Ground-state bootstrap of a loop of three Josephson junctions

Superconducting islands 1 and 2 and the ground, 0, are joined by the junctions 1–0, 1–2 (area 2, two pairs at a time, flux phase π) and 2–0. A junction of the default area, 1, has capacitance C and Josephson energy 2, in units of e²/2C. A further capacitance 2C joins each of 1–0 and 2–0. H = 4nᵀc⁻¹n + V, where c is the capacitance matrix in units of C, nⱼ = −i ∂/∂φⱼ counts Cooper pairs, with no cut-off, and
  V = −2 cos φ₁ − 2 cos φ₂ + 4 cos(2φ₁ − 2φ₂).
Bound the ground energy E₀ on both sides.

Bounds are rounded outwards (lower ones down, upper ones up). Gaps and growth factors come from the printed numbers.

Here c = [5, −2; −2, 5], so the charging energy is (20n₁² + 16n₁n₂ + 20n₂²)/21. The ground state is invariant under (φ₁, φ₂) → (−φ₁, −φ₂) and (φ₁, φ₂) → (φ₂, φ₁). For an angle θ, write i[H, θ] = 2κm with [θ, m] = i, and V′ = i[m, V]. The stationarity of m sin tθ is the recursion 2κt⟨m cos tθ m⟩ = ⟨V′ sin tθ⟩ − ½κt³⟨cos tθ⟩. For instance, at t = 1:
  θ = 2φ₁ − 2φ₂: κ = 32/7, m = 0.25n₁ − 0.25n₂, V′ = 0.5 sin φ₁ − 0.5 sin φ₂ − 4 sin(2φ₁ − 2φ₂)
    ⟨m cos θ m⟩ = (−56 + 7⟨cos(2φ₁ − φ₂)⟩ + 7⟨cos(φ₁ − 2φ₂)⟩ − 64⟨cos(2φ₁ − 2φ₂)⟩ − 7⟨cos(3φ₁ − 2φ₂)⟩ − 7⟨cos(2φ₁ − 3φ₂)⟩ + 56⟨cos(4φ₁ − 4φ₂)⟩)/256
  θ = φ₁: κ = 20/21, m = n₁ + 0.4n₂, V′ = 2 sin φ₁ + 0.8 sin φ₂ − 4.8 sin(2φ₁ − 2φ₂)
    ⟨m cos θ m⟩ = 0.525 − 0.25⟨cos φ₁⟩ − 0.525⟨cos 2φ₁⟩ − 0.21⟨cos(φ₁ + φ₂)⟩ + 0.21⟨cos(φ₁ − φ₂)⟩ − 1.26⟨cos(φ₁ − 2φ₂)⟩ + 1.26⟨cos(3φ₁ − 2φ₂)⟩

For a real periodic F, H is the local energy ε = (H exp F)/exp F plus a positive form in the operators ∂ⱼ − ∂ⱼF. Take
  F = 0.4 cos φ₁ + 0.4 cos φ₂ − 0.5 cos(2φ₁ − 2φ₂)
  ∂₁F = −0.4 sin φ₁ + sin(2φ₁ − 2φ₂)
  ∂₂F = −0.4 sin φ₂ − sin(2φ₁ − 2φ₂)
  ε = (−380 − 850 cos φ₁ − 850 cos φ₂ + 40 cos 2φ₁ + 32 cos(φ₁ + φ₂) − 32 cos(φ₁ − φ₂) + 40 cos 2φ₂ + 120 cos(2φ₁ − φ₂) + 120 cos(φ₁ − 2φ₂) + 900 cos(2φ₁ − 2φ₂) − 120 cos(3φ₁ − 2φ₂) − 120 cos(2φ₁ − 3φ₂) + 300 cos(4φ₁ − 4φ₂))/525
A sum of squares proves ε ≥ −4.25, so E₀ ≥ −4.25. With more harmonics,
  F = 0.55 cos φ₁ + 0.55 cos φ₂ − 0.1 cos(2φ₁ − φ₂) − 0.6 cos(2φ₁ − 2φ₂) − 0.01 cos(3φ₁ − 2φ₂) + 0.02 cos(2φ₁ − 3φ₂) − 0.03 cos(4φ₁ − 4φ₂)
  ε = (−119419 − 158600 cos φ₁ − 169400 cos φ₂ + 16225 cos 2φ₁ + 12236 cos(φ₁ + φ₂) − 3820 cos(φ₁ − φ₂) + 15885 cos 2φ₂ + 6320 cos(2φ₁ − φ₂) + 39240 cos(φ₁ − 2φ₂) − 8360 cos(3φ₁ − φ₂) + 112410 cos(2φ₁ − 2φ₂) − 880 cos(φ₁ − 3φ₂) − 47800 cos(3φ₁ − 2φ₂) − 25360 cos(2φ₁ − 3φ₂) + 490 cos(4φ₁ − 2φ₂) + 440 cos(3φ₁ − 3φ₂) + 2420 cos(2φ₁ − 4φ₂) + 25560 cos(4φ₁ − 3φ₂) + 3960 cos(3φ₁ − 4φ₂) + 520 cos(5φ₁ − 3φ₂) + 28040 cos(4φ₁ − 4φ₂) − 360 cos(5φ₁ − 4φ₂) − 11160 cos(4φ₁ − 5φ₂) + 41 cos(6φ₁ − 4φ₂) − 136 cos(5φ₁ − 5φ₂) + 164 cos(4φ₁ − 6φ₂) + 2160 cos(6φ₁ − 5φ₂) + 17280 cos(6φ₁ − 6φ₂) + 360 cos(7φ₁ − 6φ₂) − 720 cos(6φ₁ − 7φ₂) + 864 cos(8φ₁ − 8φ₂))/105000
Now ε ≥ −3.9, so E₀ ≥ −3.9.

At level L, an operator O combines products of up to L of V's exponentials, and of up to L − 1 with one nⱼ. Every state has ⟨O†O⟩ ≥ 0, and the ground state is stationary and has ⟨O†[H, O]⟩ ≥ 0 too. The least and greatest ⟨H⟩ that they allow bound E₀, by exactly checked semidefinite duals. The gap is from the lower bound to the best trial energy, relative to the energy gained from V, −E₀ ≈ 3.28.

L | operators | lower, from ⟨O†O⟩ alone | lower | upper | gap | seconds
1 | 9 | −4.63 | −4.49 | none | 0.37 | 0.1
2 | 39 | −3.335 | −3.295 | −2.52 | 0.0043 | 0.3
3 | 103 | −3.2890 | −3.28118 | −3.09 | 4.6×10⁻⁵ | 4
4 | 197 | −3.2827 | −3.28102988 | −3.15 | 1.5×10⁻⁷ | 35

Trial states give E₀ ≤ −2.23 (a product state) and E₀ ≤ −3.28102938 (all |nⱼ| ≤ 15). With constraints left out at level 2:

restriction | lower | distance from the best trial energy grows by
no exponential multiplies an nⱼ | −3.369 | ×6.3
⟨O†[H, O]⟩ ≥ 0 only at level 1, stationarity kept | −3.329 | ×3.4
no product of two exponentials | −3.49 | ×15
no new operator uses 2φ₁ − 2φ₂ | −3.47 | ×14
no new operator uses φ₁ or φ₂ | −4.21 | ×66

The constraints bound other means too. The last two columns are uncertified.

mean of | certified at level 2, with ⟨H⟩ ≤ the trial energy | an optimum of ⟨O†O⟩ ≥ 0 at level 1 | product state
cos φ₁ | [0.600, 0.620] | 0.82 | 0.68
cos(2φ₁ − 2φ₂) | [−0.600, −0.538] | −0.65 | −0.28
n₁² | [0.95, 1.13] | 0.90 | 0.83
n₁n₂ | [−0.80, −0.62] | −0.58 | 0 within 10⁻⁴

Second-order perturbation theory gives −5.95, which is provably too low. The harmonic approximation min V + ½Σω, with min V ≈ −6.888 and ω ≈ 1.98, 6.14, gives −2.828, which is provably too high.